Cutting planes from counting electrons and coupling spins: 7 electrons in 6 orbitals of SiO⁻ at 2.75 Å

SiO⁻, with its nuclei 2.75 Å apart along z. We keep 7 electrons in 6 atom-centred combinations of ROHF/cc-pVDZ orbitals of the doublet, and freeze the other 16. They are 1 = px(O), 2 = py(O), 3 = sp(Si→O), 4 = p(O→Si), 5 = px(Si), 6 = py(Si).

H = Σ h_pq E_pq + ½ Σ (pq|rs)(E_pq E_rs − δ_qr E_ps), where E_pq = a_p†a_q + b_p†b_q, and a and b annihilate up and down electrons. Our bounds are for this finite model, defined by these rounded integrals, with h_pq = h_qp, (pq|rs) = (qp|rs) = (rs|pq) and all others zero. All energies are in millihartree.
h11 = −3167, h22 = −3164, h33 = −1577, h44 = −3228, h55 = −1305, h66 = −1339, h15 = −2, h26 = 1, h34 = −5
(11|11) = 769, (11|22) = 691, (11|33) = 230, (11|44) = 701, (11|55) = 176, (11|66) = 179, (22|22) = 767, (22|33) = 230, (22|44) = 700, (22|55) = 175, (22|66) = 180, (33|33) = 381, (33|44) = 248, (33|55) = 313, (33|66) = 328, (44|44) = 792, (44|55) = 183, (44|66) = 188, (55|55) = 344, (55|66) = 318, (66|66) = 375
(12|12) = 38, (13|13) = 1, (14|14) = 40, (23|23) = 1, (24|24) = 40, (34|34) = 6, (35|35) = 23, (36|36) = 25, (56|56) = 20
(11|15) = −5, (11|26) = −5, (11|34) = −19, (22|15) = −4, (22|26) = −6, (22|34) = −19, (33|15) = 1, (33|34) = 4, (44|15) = −4, (44|26) = −4, (44|34) = −22, (55|15) = −1, (55|26) = −2, (55|34) = −2, (66|15) = −1, (66|26) = −3, (66|34) = −2
(12|56) = 1, (13|14) = −1, (13|35) = 2, (14|35) = 2, (15|34) = 1, (23|24) = −1, (23|36) = 2, (24|36) = 3, (26|34) = 1, (36|46) = −1

How far can a lower bound on the energy E of the lowest doublet be raised by linear inequalities that can be derived by hand, with no new matrix conditions? The variational 2-RDM (two-electron reduced density matrix) lower bound, or bootstrap, is a semidefinite program. Its unknowns are the one- and two-body moments (expectation values), and it minimizes ⟨H⟩ under conditions that the true state meets. The moments that it finds, the minimizer, need not be those of any state. They can be taken real, and averaged over spin rotations and the changes of orbitals' signs that leave H unchanged. For an open shell, averaging over rotations makes the program smaller but the bound weaker. We start with the sum rules ⟨N⟩ = 7, ⟨E_pq N⟩ = 7⟨E_pq⟩ and ⟨S²⟩ = ¾, and with ⟨O†O⟩ ≥ 0 for every O that removes two electrons (the P condition), adds two (Q) or moves one (G). At each step we try several further conditions, and keep the cheapest that gains at least two thirds as much as the best.

For orbital 1, say, n1 = E11, m1 = 2 − n1, q1 = n1 − 1, S1 is its spin, and z1 and s1 project on zero and single occupation. A configuration lists the number of electrons in each orbital. The upper bound comes from a truncated configuration-interaction (CI) trial state, here CI in the configurations 211111, 210211, 221110, 222010, 121120 and 220210, at −9641.668. Its main configurations, with their weights rounded down, are 211111 53.0%, 210211 38.9%, 221110 6.4%, 222010 0.96%, 220210 0.52%, 121120 0.06%. We build several such states with the help of full CI, which is affordable here, and pick one with a small error. Full CI also guides the search, by showing how much is left to gain. Numbers are computed in floating point unless they are called proved. Proved bounds are rounded outwards. Unproved energies and gains can be off by 1 in their last digit, as we round them so that they add up. Working uses the printed numbers, an expectation value given without working uses the unrounded moments, and a 0 may be a small number rounded.

Step 1. P, Q and G give −9677.307, which leaves a gap of 35.639. We show a few of the moments, rounded, in units of 10⁻³. We mostly pick ones that differ a lot from the trial state's, or that a test below depends on.
moment | meaning | trial state | minimizer
m1 | holes in px(O) | 1 | 383
q5 | excess electrons in px(Si) | 1 | −62
s2 | py(O) singly occupied | 920 | 486
s3 | sp(Si→O) singly occupied | 596 | 664
q3q6 | excess electrons in sp(Si→O) times excess electrons in py(Si) | −4 | −40
S3·S4 | spin correlation of sp(Si→O) and p(O→Si) | −383 | −454
E51 | an electron from px(O) to px(Si) | 6 | 241
Against the trial state, the minimizer changes the terms of H that move no electrons by −31.15. Among the others, it saves most on moving an electron from px(O) to px(Si) (−9.72).

To find the numbered tests, we scan thousands of simple inequalities at the minimizer, and pick a few that it breaks, favouring short ones with a large estimated gain. For contrast, we sometimes add one that it meets.

(1) X = −q3 − q5 − q6, or 3 less the electrons in sp(Si→O), px(Si) and py(Si), takes integer values, so X² ≥ X.
⟨X⟩ = ⟨−q3 − q5 − q6⟩ = −(−301) − (−62) − (−108) = 471
⟨X²⟩ = ⟨3 − s3 − s5 − s6 + 2 q3q5 + 2 q3q6 + 2 q5q6⟩ = 3000 − 664 − 917 − 876 + 2(−25) + 2(−40) + 2(−25) = 363
⟨½X(X − 1)⟩ = ½(363) − ½(471) = −54, which is impossible. The trial state gives 5.2.

(2) An odd number of electrons in sp(Si→O) and p(O→Si) leaves a net spin. With Y = q3 − q4 + 2 q5 + 2 q6 + 1 and T = S3 + S4, Y + 2Tz is odd, so its square is at least 1, and averaging over rotations gives 3Y² + 4T² ≥ 3.
⟨Y²⟩ = ⟨11 + 2 q3 − 2 q4 + 4 q5 + 4 q6 − s3 − s4 − 4 s5 − 4 s6 − 2 q3q4 + 4 q3q5 + 4 q3q6 − 4 q4q5 − 4 q4q6 + 8 q5q6⟩ = 11000 + 2(−301) − 2(343) + 4(−62) + 4(−108) − 664 − 643 − 4(917) − 4(876) − 2(−344) + 4(−25) + 4(−40) − 4(22) − 4(35) + 8(−25) = 553
⟨T²⟩ = ⟨¾ s3 + ¾ s4 + 2 S3·S4⟩ = ¾(664) + ¾(643) + 2(−454) ≈ 72
⟨3Y² + 4T² − 3⟩ = 3(553) + 4(72) − 3000 = −1053, which is impossible. The trial state gives 630. Mixing in 1053/1683 ≈ 63% of the trial state would repair it, so alone it can close at most that much of the gap.

(3) W = 8 S3·S4 + 3 S4·S5 vanishes unless p(O→Si) has an unpaired electron. If only orbital 3 has one too, W ≥ −6, and if only 5 has, W ≥ −9/4. If both have, W is 11/4 in the quartet and −25/4 or ¾ in the doublets. So W ≥ −(25/4) s4.
⟨(25/4) s4 + 8 S3·S4 + 3 S4·S5⟩ = (25/4)(643) + 8(−454) + 3(−174) ≈ −135, which is impossible. The trial state gives 223. So alone it can close at most 135/358 ≈ 38% of the gap.

A triangle inequality says that the probabilities of an occupation pattern on three spin orbitals and of its opposite have a nonnegative sum.
A condition's cost is its number of Lagrange multipliers: one for an equation or inequality, and r(r + 1)/2 for each spin block with r rows, which makes 2034 for P, Q and G. Its gain is the rise in the bound when we add it and solve again.
condition | cost | gain
(1) alone | 1 | 10.019
(2) alone | 1 | 3.726
(3) alone | 1 | 0.097
(1), (2) and (3) | 3 | 10.096
(1) for every choice of orbitals | 20 | 10.019
(3) for every choice of orbitals | 120 | 0.214
all triangle inequalities | 440 | 0.592
We keep (1) alone, and the gap falls to 25.620.

Step 2.
moment | meaning | trial state | minimizer
m1 | holes in px(O) | 1 | 373
q2 | excess electrons in py(O) | 80 | 499
s2 | py(O) singly occupied | 920 | 495
q2q6 | excess electrons in py(O) times excess electrons in py(Si) | −80 | −188
E43 | an electron from sp(Si→O) to p(O→Si) | 665 | 763

(4) X = q2 + q6, the electrons in py(O) and py(Si) less 2, takes integer values, so X² ≥ X.
⟨X⟩ = ⟨q2 + q6⟩ = 499 + (−111) = 388
⟨X²⟩ = ⟨2 − s2 − s6 + 2 q2q6⟩ = 2000 − 495 − 859 + 2(−188) = 270
⟨½X(X − 1)⟩ = ½(270) − ½(388) = −59, which is impossible. The trial state gives 0.

condition | cost | gain
(4) alone | 1 | 0.334
(2) alone | 1 | 0.000
(4) for every choice of orbitals | 15 | 0.740
all triangle inequalities | 440 | 0.377
The last addition has cut the gain of (2) from 3.726 to 0.000. We keep (4) for every choice of orbitals, and the gap falls to 24.880.

Step 3.
moment | meaning | trial state | minimizer
m1 | holes in px(O) | 1 | 362
s2 | py(O) singly occupied | 920 | 496
m1q2 | holes in px(O) times excess electrons in py(O) | 1 | 352
S3·S4 | spin correlation of sp(Si→O) and p(O→Si) | −383 | −435
E43 | an electron from sp(Si→O) to p(O→Si) | 665 | 763

(5) An odd number of electrons in px(O), py(O), sp(Si→O) and p(O→Si) leaves a net spin. With Y = m1 − q2 − q3 − q4 and T = S1 + S2 + S3 + S4, Y + 2Tz is odd, so 3Y² + 4T² ≥ 3.
⟨Y²⟩ = ⟨3 + m1 + 2 z1 − s2 − s3 − s4 − 2 m1q2 − 2 m1q3 − 2 m1q4 + 2 q2q3 + 2 q2q4 + 2 q3q4⟩ = 3000 + 362 + 2(2) − 496 − 597 − 607 − 2(352) − 2(−139) − 2(162) + 2(−110) + 2(122) + 2(−383) = 174
⟨T²⟩ = ⟨¾ s1 + ¾ s2 + ¾ s3 + ¾ s4 + 2 S1·S2 + 2 S1·S3 + 2 S1·S4 + 2 S2·S3 + 2 S2·S4 + 2 S3·S4⟩ = ¾(358) + ¾(496) + ¾(597) + ¾(607) + 2(1) + 2(−67) + 2(42) + 2(−96) + 2(57) + 2(−435) = 547.5
⟨3Y² + 4T² − 3⟩ = 3(174) + 4(547.5) − 3000 = −288, which is impossible. The trial state gives 179. So alone it can close at most 288/467 ≈ 62% of the gap.

(6) W = 5 S3·S4 − 3 S3·S5 vanishes unless sp(Si→O) has an unpaired electron. If only orbital 4 has one too, W ≥ −15/4, and if only 5 has, W ≥ −¾. If both have, W is ½ in the quartet and −4 or 3 in the doublets. So W ≥ −4 s3.
⟨4 s3 + 5 S3·S4 − 3 S3·S5⟩ = 4(597) + 5(−435) − 3(113) = −126, which is impossible. The trial state gives 132. So alone it can close at most 126/258 ≈ 49% of the gap.

(7) The spin of p(O→Si) can couple to sp(Si→O) only while that holds one electron, and S3·S4 is −¾ in a singlet and ¼ in a triplet. So S3·S4 ≥ −¾ s3.
⟨¾ s3 + S3·S4⟩ = ¾(597) + (−435) = 12.75, so it holds. The trial state gives 63.

condition | cost | gain
(5) alone | 1 | 0.206
(6) alone | 1 | 0.256
(2) alone | 1 | 0.000
(5) and (6) | 2 | 0.309
(7) for every choice of orbitals | 30 | 0.000
(6) for every choice of orbitals | 120 | 0.256
all triangle inequalities | 440 | 0.064
We keep (6) alone, and the gap falls to 24.624.

One more scan finds no promising inequality that differs much from the earlier tests, so we stop.

Erdahl's T1 condition is ⟨O†O + OO†⟩ ≥ 0 for any sum O of products of three annihilators. The three-body terms cancel. T2 is like T1, but for products of a creator followed by two annihilators. T2′ extends T2 by letting each of its two squares add its own single annihilators, on any of the same orbitals, to O.
These three additions cost 17, and close 31% of the gap. Leaving out each addition in turn would lose 9.920, 0.953 and 0.256. For comparison, P, Q and G would leave 30.355 with all of T1 at a cost of 2695, or 21.780 with all of T2′ at a cost of 30201. On top of all of T2′, our inequalities would still gain 5.621, so it doesn't imply them all.

For the member of the multiplet with Sz = S, which S₊ annihilates, instead of the average over rotations, P, Q and G alone would cost 5772 and leave an energy gap of 30.558.

For the conditions that we kept, the Lagrange multipliers write H as a constant plus terms with nonnegative expectation values (a sum-of-squares certificate, too long to print). Rounding them and the trial state, checking in exact arithmetic and rounding the result outwards proves −9666.292 ≤ E ≤ −9641.668.
Evaluating the certificate in the trial state shows where the remaining gap is, rounded so as to add up: 1.544 in P, 4.178 in Q, 16.843 in G, 1.636 in (1) and 0.423 in (6). The other condition has under 0.001. Full CI gives −9648.712, so 7.044 of the gap is the trial state's own error.